Spin conditions in density-matrix bounds: HCB⁻, (7e, 7o)

The model geometry is linear, with these bond lengths in Å: B–C 1.33; C–H 1.08. H is the Coulomb Hamiltonian of 7 electrons in the 7 natural orbitals of a ²A₁ CASSCF/def2-TZVP solution, with 3 inner orbitals (3 a₁) kept full. This finite model is defined by its integrals in double precision, and its lower bounds say nothing about the continuum.

Orbitals (C2v labels; main atomic weights):
1 (a₁): σ(B–C); B 2s 29%, C 2p 28%, C 2s 28%
2 (b₁), 3 (b₂): π(B–C); C 2p 57%, B 2p 42%
4 (a₁): σ on B; B 2p 54%, B 2s 42%
5 (b₁), 6 (b₂): π*(B–C); B 2p 55%, C 2p 43%
7 (a₁): σ*(B–C); C 2s 36%, B 2p 28%, B 2s 26%

The determinant Φ with occupations |2221000⟩ and unpaired spins up lies at −62.9843 hartree. E is H's lowest doublet eigenvalue, in millihartree (mEh) from there, and −E will be called the correlation energy. How much does each way of imposing the spin tighten the lower bound, and can the bounds order the doublet and the quartet of this H?

Energy bounds are rounded outwards (lower ones down, upper ones up). The gaps and percentages that follow come from the printed numbers.

⟨H⟩ is linear in the one- and two-electron density matrices (the moments), so its minimum under conditions that every state obeys is a lower bound, here certified in interval arithmetic. The minimizing moments are called the optimum. With annihilators a, occupations n = a†a and their total N, ⟨B†B⟩ ≥ 0 for any linear combination B of monomials aa (D), a†a† (Q) or a†a (G). For aaa (T1) or a†aa (T2), the three-electron terms cancel in ⟨B†B + BB†⟩ ≥ 0. T2′ is ⟨B†B + CC†⟩ ≥ 0, where C is of type a†aa and B adds single annihilators to it.

Full CI (208 ²A₁ functions) gives a state Ψ with the leading weights |2221000⟩ 0.913, |2111110⟩ 0.018, |2021200⟩ 0.015, |2201020⟩ 0.015, |2121100⟩ 0.0079, |2211010⟩ 0.0079 and occupations 1.979, 1.930, 1.930, 1.004, 0.070, 0.070, 0.018. Ψ proves E ≤ −93.171 and is numerically exact, so a lower bound's gap to that is its own slack. The lowest quartet (⁴A₁, led by |2121100⟩ 0.470, |2211010⟩ 0.470) is at most 110.645 and the lowest sextet (⁶A₁, led by |2111110⟩ 0.981, |1121101⟩ 0.0051) is at most 328.0.

With only ⟨X(N − 7)⟩ = 0, for X = 1 or a†a, every spin is admitted. ⟨X(S_z − 1/2)⟩ = 0 admits every S ≥ 1/2. ⟨S²⟩ = 3/4 can also be put on spin-averaged moments. One can also fix ⟨S²⟩ together with any S_z of the doublet. In the top component, S_z = 1/2, which is Ψ's and has 4 ↑ and 3 ↓ electrons, ⟨S₋S₊⟩ = 3/4 − 1/2×3/2 = 0, so ⟨XS₊⟩ = 0 as well.

Lower bounds on E, with gaps over the correlation energy:
imposed | moments | DQG | DQG+T1 | DQG+T1+T2′ | seconds | ⟨S²⟩ at DQG
no spin | 209 | −112.93 (21%) | −101.24 (8.7%) | −94.387 (1.3%) | 0.05/0.1/0.5 | 0.63
S², averaged | 209 | −111.87 (20%) | −100.37 (7.7%) | −94.362 (1.3%) | 0.05/0.1/0.5 | 0.75
S_z = 1/2 alone | 503 | −101.77 (9.2%) | −97.07 (4.2%) | −93.847 (0.73%) | 0.2/0.3/2.4 | 0.76
S², S_z = 1/2, S₊ | 503 | −101.20 (8.6%) | −96.84 (3.9%) | −93.789 (0.66%) | 0.2/0.3/2.3 | 0.75

The top component closes 57% of the averaged DQG gap.

With S_z = 1/2 alone, the DQG optimum breaks ⟨XS₊⟩ = 0 for X = a†₄↓a₄↑.
term of XS₊ | Ψ | that optimum
a†₁↑a†₄↓a₄↑a₁↓ | 0.000 | −0.001
a†₂↑a†₄↓a₄↑a₂↓ | −0.003 | −0.001
a†₃↑a†₄↓a₄↑a₃↓ | −0.003 | −0.001
n₄↓ − n₄↑n₄↓ | 0.011 | 0.021
a†₄↓a†₅↑a₅↓a₄↑ | −0.003 | −0.003
a†₄↓a†₆↑a₆↓a₄↑ | −0.003 | −0.003
a†₄↓a†₇↑a₇↓a₄↑ | 0.000 | −0.002
sum | −0.001 (0 before rounding) | 0.010

Even in the top component, the DQG optimum violates T1, for example on orbitals 4 [σ on B] and 5 [π*(B–C)]. For B = a₅↓a₄↓a₄↑ (braces are anticommutators), {B†, B} = n₄↑n₄↓n₅↓ + (1−n₄↑)(1−n₄↓)(1−n₅↓) = 1 − n₄↑ − n₄↓ − n₅↓ + n₄↑n₄↓ + n₄↑n₅↓ + n₄↓n₅↓ has the mean 0.002 in Ψ, but −0.005 in that optimum. Alone, this inequality gives E ≥ −101.14, closing 0.7% of the gap.

There too, the DQG optimum violates T2, for example on orbitals 2, 3 [π(B–C)], 4 [σ on B] and 5, 6 [π*(B–C)]. Take B₁ = a†₅↓a₄↑a₃↑ and B₂ = a†₂↓a₆↑a₄↑.
rounded mean of | Ψ | DQG
{B₁†, B₁} = n₃↑n₄↑(1−n₅↓) + (1−n₃↑)(1−n₄↑)n₅↓ = n₅↓ + n₃↑n₄↑ − n₃↑n₅↓ − n₄↑n₅↓ | 0.932 | 0.932
{B₂†, B₂} = (1−n₂↓)n₄↑n₆↑ + n₂↓(1−n₄↑)(1−n₆↑) | 0.009 | 0.002
{B₁†, B₂} = [n₄↑ + (1−n₄↑)]a†₂↓a†₃↑a₆↑a₅↓ = a†₂↓a†₃↑a₆↑a₅↓ | 0.079 | 0.083
In the last column the cross term's size exceeds the Cauchy–Schwarz limit √(0.932×0.002) = 0.043. For B = B₁ − 8B₂, ⟨B†B + BB†⟩ = 0.932 + 64×0.002 − 16×0.083 = −0.268, against 0.244 in Ψ. Alone, this 2×2 block gives E ≥ −101.17, closing 0.4% of the gap.

With averaged moments, the DQG optimum violates T1, for example on orbitals 4 [σ on B] and 5 [π*(B–C)]. For B = a₅↑a₄↓a₄↑, {B†, B} = n₄↑n₄↓n₅↑ + (1−n₄↑)(1−n₄↓)(1−n₅↑) = 1 − n₄↑ − n₄↓ − n₅↑ + n₄↑n₄↓ + n₄↑n₅↑ + n₄↓n₅↑ has the mean 0.002 in the averaged Ψ, but −0.010 in that optimum.

The quartet is bounded with averaged moments and ⟨S²⟩ = 15/4. With the top component's bounds and the two trial energies, that encloses its height above the doublet.
conditions | quartet ≥ | at least | at most
DQG | 35.1 | 35.1 − (−93.171) = 128.271 | 110.645 − (−101.20) = 211.845
DQG+T1 | 54.1 | 54.1 − (−93.171) = 147.271 | 110.645 − (−96.84) = 207.485
DQG+T1+T2′ | 59.1 | 59.1 − (−93.171) = 152.271 | 110.645 − (−93.789) = 204.434
DQG proves that the doublet is the lower of the two in these orbitals, and the last rung pins the splitting to a width of 52.163, or 26% of the trial energies' difference.